Density-matrix conditions for a C₁₀H₁₀ hydrocarbon with one pentagon in the Hubbard model

The molecule is C₁₀H₁₀, with the SMILES C=CC=C1C(=C)C=CC1=C. Its 10 carbons, numbered in that order, have one π orbital each, and the 10 bonds are 1–2–3–4–5–6, 7–8–9–10, 4–9 and 5–7. The Hamiltonian is H = −t Σ hᵢⱼ + U Σ nᵢ↑nᵢ↓, where hᵢⱼ = Σσ (c†ᵢσ cⱼσ + h.c.) hops along a bond. Here t = 1 and U = 3, so energies are in units of t.

We bound E₀, the lowest energy of this finite lattice model with 10 π electrons and any spin, by minimizing ⟨H⟩ under conditions that every two-electron density matrix obeys. The dual solutions are verified in interval arithmetic.

Bounds are rounded outwards (lower ones down, upper ones up, after a tiny safety margin that can shift even round values). Gaps, gains and their percentages come from the printed numbers.

The Hückel levels are −2.321, −1.503, −1.247, −0.794, −0.302, 0.405, 0.445, 1.381, 1.802 and 2.135, so 10 free electrons close a shell below a gap of 0.707. The best determinant found, which breaks spin symmetry with |n↑ − n↓| up to 0.81, gives E₀ ≤ −5.538 and a Lanczos vector of spin 0 over 63,504 determinants gives E₀ ≤ −6.740, a correlation energy of 1.202.

Averaged over spin rotations and the symmetry (5↔9, 6↔10, 7↔8), the one- and two-electron density matrices have 1391 distinct entries, which fix ⟨H⟩ and are tied by ⟨Σnᵢ⟩ = 10 and ⟨c†c(Σnᵢ − 10)⟩ = 0. Condition D asks for ⟨A†A⟩ ≥ 0 for every combination A of products cc, which gives blocks of 55 singlet and 45 triplet pairs. Alone, it lets all 45 electron pairs take the ground state of two electrons with the one-body terms divided by 9. That energy is at least −0.4557 for a singlet and −0.4250 for a triplet, so E₀ ≥ 45×(−0.4557) = −20.5065. This puts 8.61 electrons in one orbital.

Q does the same for c†c†, and G for c†c less a constant, with 100 charge and 100 spin operators. T1 and T2 ask for ⟨A†A + AA†⟩ ≥ 0 with A made of ccc or of c†cc, in which three-electron terms cancel. Here their terms lie on at most two atoms or on one of the 13 connected triples. Symmetry splits the blocks further.

conditions | largest block | seconds | E₀ ≥ | gap/correlation energy
DQ | 34 | 2.1 | −8.875 | 178%
DG | 58 | 6.2 | −7.083 | 29%
DQG | 58 | 6.9 | −7.020 | 23%
DQG + T1 | 66 | 8.9 | −6.925 | 15%
DQG + T2 terms within a bond | 58 | 7.5 | −7.020 | 23%
DQG + T2 terms on any two atoms | 160 | 12 | −6.894 | 13%
DQG + T1 + T2 | 205 | 23 | −6.836 | 8.0%

The optima found violate the missing conditions by these lowest eigenvalues, for A with a unit vector of coefficients over distinct products of spin orbitals.

optimum | Q (singlet, triplet) | G (charge, spin) | T1 (spin ½, 3/2) | T2 (spin ½, 3/2)
D | −3.6, −3.6 | −8.0, −34 | −3.3, −2.8 | −21, −20
DQ | imposed | −0.56, −0.55 | −0.11, −0.056 | −0.58, −0.50
DG | −0.049, −0.014 | imposed | −0.032, −0.0094 | −0.038, −0.023
DQG | imposed | imposed | −0.012, −0.0078 | −0.022, −0.020
DQG + T1 | imposed | imposed | imposed | −0.022, −0.017

A most violated T2 operator at the DQG optimum has 9%, 85% and 6% of its weight on one, two and three atoms. Of the 0.184 that T1 and T2 gain together, T1 alone brings 52% and T2 within bonds 0%. Taking one block out of DQG lowers its unrounded bound by 0.244 for G's spin block, 0.103 for G's charge block, 0.053 for D's singlets, 0.053 for Q's singlets and 0.001 for Q's triplets, and by under 0.001 for D's triplets. Some of the uncertified optimal moments compare with the symmetry-averaged trial state's as follows.

moment | DQ | DQG | all five | trial state
⟨n₁⟩ | 0.998 | 0.997 | 0.996 | 0.998
⟨n₂⟩ | 0.998 | 0.998 | 0.999 | 0.999
⟨n₃⟩ | 0.995 | 0.990 | 0.993 | 0.994
⟨n₄⟩ | 1.002 | 1.008 | 1.007 | 1.005
⟨n₅⟩ | 1.002 | 1.003 | 1.003 | 1.001
⟨n₁↑n₁↓⟩ | 0.061 | 0.090 | 0.096 | 0.100
⟨n₂↑n₂↓⟩ | 0.064 | 0.125 | 0.130 | 0.131
⟨n₃↑n₃↓⟩ | 0.066 | 0.113 | 0.124 | 0.130
⟨n₄↑n₄↓⟩ | 0.070 | 0.133 | 0.145 | 0.151
⟨n₅↑n₅↓⟩ | 0.070 | 0.137 | 0.148 | 0.150
⟨h₁₂⟩ | 1.572 | 1.368 | 1.400 | 1.439
⟨h₂₃⟩ | 0.794 | 0.928 | 0.886 | 0.838
⟨h₃₄⟩ | 1.369 | 1.174 | 1.229 | 1.285
⟨h₄₅⟩ | 0.648 | 0.769 | 0.748 | 0.701
⟨h₅₆⟩ | 1.478 | 1.256 | 1.303 | 1.362
⟨S₁·S₂⟩ | −1.101 | −0.466 | −0.462 | −0.482
⟨S₂·S₃⟩ | −0.324 | −0.220 | −0.192 | −0.164
⟨S₃·S₄⟩ | −0.854 | −0.320 | −0.343 | −0.364
⟨S₄·S₅⟩ | −0.217 | −0.142 | −0.125 | −0.100
natural occupation 4 | 1.869 | 1.772 | 1.773 | 1.787
natural occupation 5 | 1.869 | 1.559 | 1.575 | 1.648
natural occupation 6 | 0.131 | 0.363 | 0.352 | 0.305
natural occupation 7 | 0.131 | 0.338 | 0.329 | 0.289

As U varies, the first three rungs give these lower bounds.

U | best determinant | trial spin | E₀ ≤ | DQ | DG | DQG | last gap/correlation energy
−4 | −24.353 | 0 | −25.651 | −180.001 | −26.133 | −26.050 | 31%
1 | −9.834 | 0 | −10.053 | −10.654 | −10.103 | −10.092 | 18%
2 | −7.389 | 0 | −8.197 | −9.631 | −8.382 | −8.344 | 18%
4 | −4.319 | 0 | −5.624 | −8.275 | −6.091 | −6.015 | 30%
8 | −2.229 | 0 | −3.217 | −6.666 | −3.818 | −3.750 | 54%
16 | −1.122 | 0 | −1.675 | −4.965 | −2.138 | −2.104 | 78%